Contact forces on a line: energy bounds for AAABBB with masses 3 : 2

Particles on a continuous line, at zero total momentum, have H = Σpᵢ²/2mᵢ − Σgᵢⱼ δ(xᵢ − xⱼ), with ħ = 1, masses m_A = 3 and m_B = 2, and couplings g_AA = 2, g_AB = 1 and g_BB = 3. Like particles are bosons. Bound the bottom E of the spectrum of AAABBB, and test its stability.

Bounds given as decimals are rounded outwards (lower ones down, upper ones up), and decimal values of ε down. Percentages come from the printed numbers.

Pairs. If the kinetic energy is shared out as Σaᵢⱼpᵢⱼ², with pᵢⱼ conjugate to xᵢ − xⱼ, each attractive pair contributes at least −g²/4a. With μ the reduced mass, the naive a = 1/(10μ) drops the pairs' overall motion, and Hall and Post's a = (mᵢ + mⱼ)/(2μΣm) does not. Their optimized version also mixes spectators' momenta into each pᵢⱼ (particles are numbered alphabetically). Percentages are gaps to the best upper bound, relative to its size.
The attractive pairs AA, AB and BB get a = (1/15, 1/12, 1/10) and E ≥ 3 × (−15) + 9 × (−3) + 3 × (−45/2) = −279/2 (150%), or a = (2/15, 5/36, 2/15) and E ≥ 3 × (−15/2) + 9 × (−9/5) + 3 × (−135/8) = −3573/40 (60%). With p₁₂ = (p₁ − p₂)/2, p₁₄ = (p₁ − p₄)/2 + (1/12)(p₂ + p₃) − (1/24)(p₅ + p₆) and p₄₅ = (p₄ − p₅)/2, the shares can be a = (0.16049, 0.088888, 0.25864), rounded down, and E ≥ −70.11 (26%).

Orderings. Cut space into the orderings of the particles, and split each contact's g into shares y and y′ for the two orderings that meet there. In one ordering, give the particles numbers u that step up by y from left to right. Completing the squares |∂ᵢΨ + 2mᵢuᵢΨ|², with Σmu shifted to 0, absorbs those shares and leaves the energy ε = −2[Σmu² − (Σmu)²/Σm], so E ≥ min ε. One choice is y = g/2. Another is Barta's, 2mᵢuᵢ = −∂ᵢ ln ψ for ψ = exp(−Σκᵢⱼ|xᵢ − xⱼ|) with κ = μg, and then ε is ψ's local energy. Mirror images are counted together.
Here κ = 3 (AA), 6/5 (AB) and 3 (BB).
ordering | ε for y = g/2 | 2mu from ψ | its ε
AAABBB | −474/5 | −48/5, −18/5, 12/5, −12/5, 18/5, 48/5 | −231/5
AABABB | −134/3 | −48/5, −18/5, −24/5, 24/5, 18/5, 48/5 | −267/5
AABBAB | −967/15 | −48/5, −18/5, −24/5, 6/5, 36/5, 48/5 | −1383/25
AABBBA | −546/5 | −48/5, −18/5, −24/5, 6/5, 36/5, 48/5 | −1299/25
ABAABB | −742/15 | −48/5, −36/5, −6/5, 24/5, 18/5, 48/5 | −1467/25
ABABAB | −109/5 | −48/5, −36/5, −6/5, 6/5, 36/5, 48/5 | −303/5
ABABBA | −778/15 | −48/5, −36/5, −6/5, 6/5, 36/5, 48/5 | −1431/25
ABBAAB | −958/15 | −48/5, −36/5, −6/5, 6/5, 36/5, 48/5 | −303/5
BAAABB | −306/5 | −48/5, −36/5, −6/5, 24/5, 18/5, 48/5 | −1551/25
BAABAB | −463/15 | −48/5, −36/5, −6/5, 6/5, 36/5, 48/5 | −1599/25
Halving is limited by AABBBA, where u = (0, 1, 3/2, 3, 9/2, 5) and E ≥ −2[141 − 36²/15] = −546/5 (96%). Barta's choice is limited by BAABAB, and gives E ≥ −1599/25 (15%).

Best shares. Maximizing min ε, with y + y′ ≥ g at each contact, is a convex problem, whose solution is rounded here. The last column compares its multipliers with the orderings' probabilities in the best one-term trial state, each rounded so that they add up to 1.
ordering | y | ε | probability
AAABBB | 1, 1, −0.6, 1.5, 1.5 | −56.00 | 0.146 / 0.176
AABABB | 1, −0.207, 1.6, 0.326, 1.5 | −55.99 | 0.110 / 0.117
AABBAB | 1, −0.318, 1.5, 0.674, 1.223 | −56.02 | 0.094 / 0.097
AABBBA | 1, −0.437, 1.5, 1.5, −0.223 | −56.00 | 0.090 / 0.092
ABAABB | 0.147, 1.207, 1, 0.228, 1.5 | −56.01 | 0.100 / 0.097
ABABAB | 0.056, 1.318, 0.642, 0.772, 1.138 | −55.98 | 0.083 / 0.080
ABABBA | −0.047, 1.437, 0.5, 1.5, −0.138 | −55.99 | 0.078 / 0.076
ABBAAB | −0.034, 1.5, 0.358, 1, 1.047 | −56.00 | 0.086 / 0.079
BAAABB | 0.853, 1, 1, 0.108, 1.5 | −56.01 | 0.118 / 0.102
BAABAB | 0.944, 1, 0.5, 0.892, 1.034 | −55.97 | 0.095 / 0.084
So E ≥ −56.02, and with six decimals in y, E ≥ −56.00 (0.34%, 0.1 s).

Upper bounds. The state exp(−Σ c × gap between neighbours) is continuous if each rate c depends only on the two groups that the gap separates, and an ordering then has weight Π1/c, as does its mirror image.
Barta's ψ has c = 48/5 (A|AABBB), 48/5 (B|AAABB), 66/5 (AA|ABBB), 84/5 (AB|AABB), 66/5 (BB|AAAB), 54/5 (AAA|BBB) and 18 (AAB|ABB), and the weighted mean of its ε gives E ≤ −55.46. Rates (10, 9.5, 14, 17, 14, 12, 18) give −55.64, and a sum of six such terms gives −55.81 (5.3 s).

Result. The same method bounds the fragments, whose energies are the break-up thresholds. For the whole cluster, −56.00 ≤ E ≤ −55.81. The thresholds obey E(AABBB) ≥ −34.99, E(BBB) + E(AAA) ≥ −30.00, E(AAABB) ≥ −29.91 and E(ABBB) + E(AA) ≥ −26.22, and the rest are no lower than the last, so AAABBB is stable by at least 20.